A Robin wall in a linear-plus-cubic potential

(a) A particle on x > 0, with ψ′(0) = −(1/2)ψ(0), has H = −d²/dx² + V with V = 2x³ + 4x (ħ²/2m = 1). Enclose its lowest energy E₀.
(b) A particle on x > 0, with ψ′(0) = −(3/2)ψ(0), has H = −d²/dx² + V with V = 2x³ + 4x (ħ²/2m = 1). Enclose its lowest energy E₀.
(c) A particle on x > 0, with ψ′(0) = −3ψ(0), has H = −d²/dx² + V with V = 2x³ + 4x (ħ²/2m = 1). Enclose its lowest energy E₀.

Bounds are rounded outwards (lower ones down, upper ones up). Gaps and percentages come from the rounded numbers as printed.

(a) The energy is ∫(ψ′² + Vψ²) − (1/2)ψ(0)². Completing the square with any W gives ∫((ψ′ + Wψ)² + Uψ²), with U = V + W′ − W², plus a boundary term. The boundary term is (W(0) − 1/2)ψ(0)², so W(0) = 1/2 gives E₀ ≥ inf U.

For W = 1/2, U = 2x³ + 4x − 1/4, and
  U + 1/4 = 2x³ + 4x ≥ 0
so E₀ ≥ −1/4 = −0.25.

With W = 1/2 + ax, inf U is largest near a = 2.00. For W = 1/2 + 2x, U = 2x³ + 4x + 2 − (4x² + 2x + 1/4), and
  U − 7/4 = 2x³ − 4x² + 2x = 2x(x − 1)² ≥ 0
so E₀ ≥ 7/4 = 1.75.

With W = 1/2 + ax/(x + 5), inf U is largest near a = 10.5. For W = 1/2 + 21x/(2(x + 5)), U = 2x³ + 4x + 105/(2(x + 5)²) − (22x + 5)²/(4(x + 5)²), and
  (x + 5)²(U − 46/25) = 2x⁵ + 20x⁴ + 54x³ − 2071x²/25 + 133x/5 + 1/4 = (x − 3/5)²(2x³ + 791x²/36 + 4115x/54 + 25/36) + 77x⁴/180 + 2324x³/675 ≥ 0
so E₀ ≥ 46/25 = 1.84.

Upper bound. In this form of the energy a trial state needs no condition at 0. Take ψ = (1 + 3x)φ with φ = e^(−3x), so that ψ′/φ = −9x. Averaging over the normalized φ², ⟨xⁿ⁺¹⟩/⟨xⁿ⟩ = (n + 1)/6, so ⟨x⟩ = 1/6, ⟨x²⟩ = 1/18, ⟨x³⟩ = 1/36, ⟨x⁴⟩ = 1/54 and ⟨x⁵⟩ = 5/324. Then
  norm = ⟨9x² + 6x + 1⟩ = 1/2 + 1 + 1 = 5/2
  kinetic = ⟨81x²⟩ = 9/2
  potential = ⟨18x⁵ + 12x⁴ + 38x³ + 24x² + 4x⟩ = 5/18 + 2/9 + 19/18 + 4/3 + 2/3 = 32/9
Also ψ(0)²/∫φ² = 6, so E₀ ≤ (9/2 + 32/9 − 3)/(5/2) = 91/45 < 2.023.

So 1.840 ≤ E₀ ≤ 2.023, a gap of 8.3% of the height above the sum of min V and the bare contact level (2.20). Numerically (uncertified) E₀ ≈ 1.9470. On the same scale the lower bounds −0.250, 1.750 and 1.840 miss it by 100%, 9.0% and 4.9%, and the upper by 3.5%.

(b) The energy is ∫(ψ′² + Vψ²) − (3/2)ψ(0)². The boundary term is (W(0) − 3/2)ψ(0)², so W(0) = 3/2 gives E₀ ≥ inf U.

For W = 3/2, U = 2x³ + 4x − 9/4, and
  U + 9/4 = 2x³ + 4x ≥ 0
so E₀ ≥ −9/4 = −2.25.

With W = 3/2 + ax, inf U is largest near a = 1.24. For W = 3/2 + 31x/25, U = 2x³ + 4x + 31/25 − (961x²/625 + 93x/25 + 9/4), and
  U + 509/500 = 2x³ − 961x²/625 + 7x/25 + 1/125 = (x − 2/5)²(2x + 1/20) + 31x²/2500 ≥ 0
so E₀ ≥ −509/500 = −1.018.

Upper bound. Take ψ = (1 + 3x/2)φ with φ = e^(−3x), so that ψ′/φ = −9x/2 − 3/2. Averaging over the normalized φ², ⟨xⁿ⁺¹⟩/⟨xⁿ⟩ = (n + 1)/6, so ⟨x⟩ = 1/6, ⟨x²⟩ = 1/18, ⟨x³⟩ = 1/36, ⟨x⁴⟩ = 1/54 and ⟨x⁵⟩ = 5/324. Then
  norm = ⟨9x²/4 + 3x + 1⟩ = 1/8 + 1/2 + 1 = 13/8
  kinetic = ⟨81x²/4 + 27x/2 + 9/4⟩ = 9/8 + 9/4 + 9/4 = 45/8
  potential = ⟨9x⁵/2 + 6x⁴ + 11x³ + 12x² + 4x⟩ = 5/72 + 1/9 + 11/36 + 2/3 + 2/3 = 131/72
Also ψ(0)²/∫φ² = 6, so E₀ ≤ (45/8 + 131/72 − 9)/(13/8) = −112/117 < −0.957.

Take ψ = (1 + 5x/2 + 3x²)φ with φ = e^(−4x), so that ψ′/φ = −12x² − 4x − 3/2. Averaging over the normalized φ², ⟨xⁿ⁺¹⟩/⟨xⁿ⟩ = (n + 1)/8, so ⟨x⟩ = 1/8, ⟨x²⟩ = 1/32, ⟨x³⟩ = 3/256, ⟨x⁴⟩ = 3/512, ⟨x⁵⟩ = 15/4096, ⟨x⁶⟩ = 45/16384 and ⟨x⁷⟩ = 315/131072. Then
  norm = ⟨9x⁴ + 15x³ + 49x²/4 + 5x + 1⟩ = 27/512 + 45/256 + 49/128 + 5/8 + 1 = 1145/512
  kinetic = ⟨144x⁴ + 96x³ + 52x² + 12x + 9/4⟩ = 27/32 + 9/8 + 13/8 + 3/2 + 9/4 = 235/32
  potential = ⟨18x⁷ + 30x⁶ + 121x⁵/2 + 70x⁴ + 51x³ + 20x² + 4x⟩ = 2835/65536 + 675/8192 + 1815/8192 + 105/256 + 153/256 + 5/8 + 1/2 = 162531/65536
Also ψ(0)²/∫φ² = 8, so E₀ ≤ (235/32 + 162531/65536 − 12)/(1145/512) < −0.973.

So −1.018 ≤ E₀ ≤ −0.973, a gap of 3.5% of the height above the sum of min V and the bare contact level (1.27). Numerically (uncertified) E₀ ≈ −0.9777. On the same scale the lower bounds −2.250 and −1.018 miss it by 100% and 3.2%, and the upper bounds −0.957 and −0.973 by 1.6% and 0.37%.

(c) The energy is ∫(ψ′² + Vψ²) − 3ψ(0)². The boundary term is (W(0) − 3)ψ(0)², so W(0) = 3 gives E₀ ≥ inf U.

For W = 3, U = 2x³ + 4x − 9, and
  U + 9 = 2x³ + 4x ≥ 0
so E₀ ≥ −9.

With W = 3 + ax, inf U is largest near a = 0.669. For W = 3 + 2x/3, U = 2x³ + 4x + 2/3 − (4x²/9 + 4x + 9), and
  U + 1801/216 = 2x³ − 4x²/9 + 1/216 = (x − 1/6)²(2x + 1/6) + x²/18 ≥ 0
so E₀ ≥ −1801/216 > −8.3380.

Upper bound. Take ψ = (1 + x)φ with φ = e^(−4x), so that ψ′/φ = −4x − 3. Averaging over the normalized φ², ⟨xⁿ⁺¹⟩/⟨xⁿ⟩ = (n + 1)/8, so ⟨x⟩ = 1/8, ⟨x²⟩ = 1/32, ⟨x³⟩ = 3/256, ⟨x⁴⟩ = 3/512 and ⟨x⁵⟩ = 15/4096. Then
  norm = ⟨x² + 2x + 1⟩ = 1/32 + 1/4 + 1 = 41/32
  kinetic = ⟨16x² + 24x + 9⟩ = 1/2 + 3 + 9 = 25/2
  potential = ⟨2x⁵ + 4x⁴ + 6x³ + 8x² + 4x⟩ = 15/2048 + 3/128 + 9/128 + 1/4 + 1/2 = 1743/2048
Also ψ(0)²/∫φ² = 8, so E₀ ≤ (25/2 + 1743/2048 − 24)/(41/32) = −21809/2624 < −8.3113.

So −8.3380 ≤ E₀ ≤ −8.3113, a gap of 3.9% of the height above the sum of min V and the bare contact level (0.687). Numerically (uncertified) E₀ ≈ −8.31320. On the same scale the lower bounds −9.0000 and −8.3380 miss it by 100% and 3.6%, and the upper by 0.28%.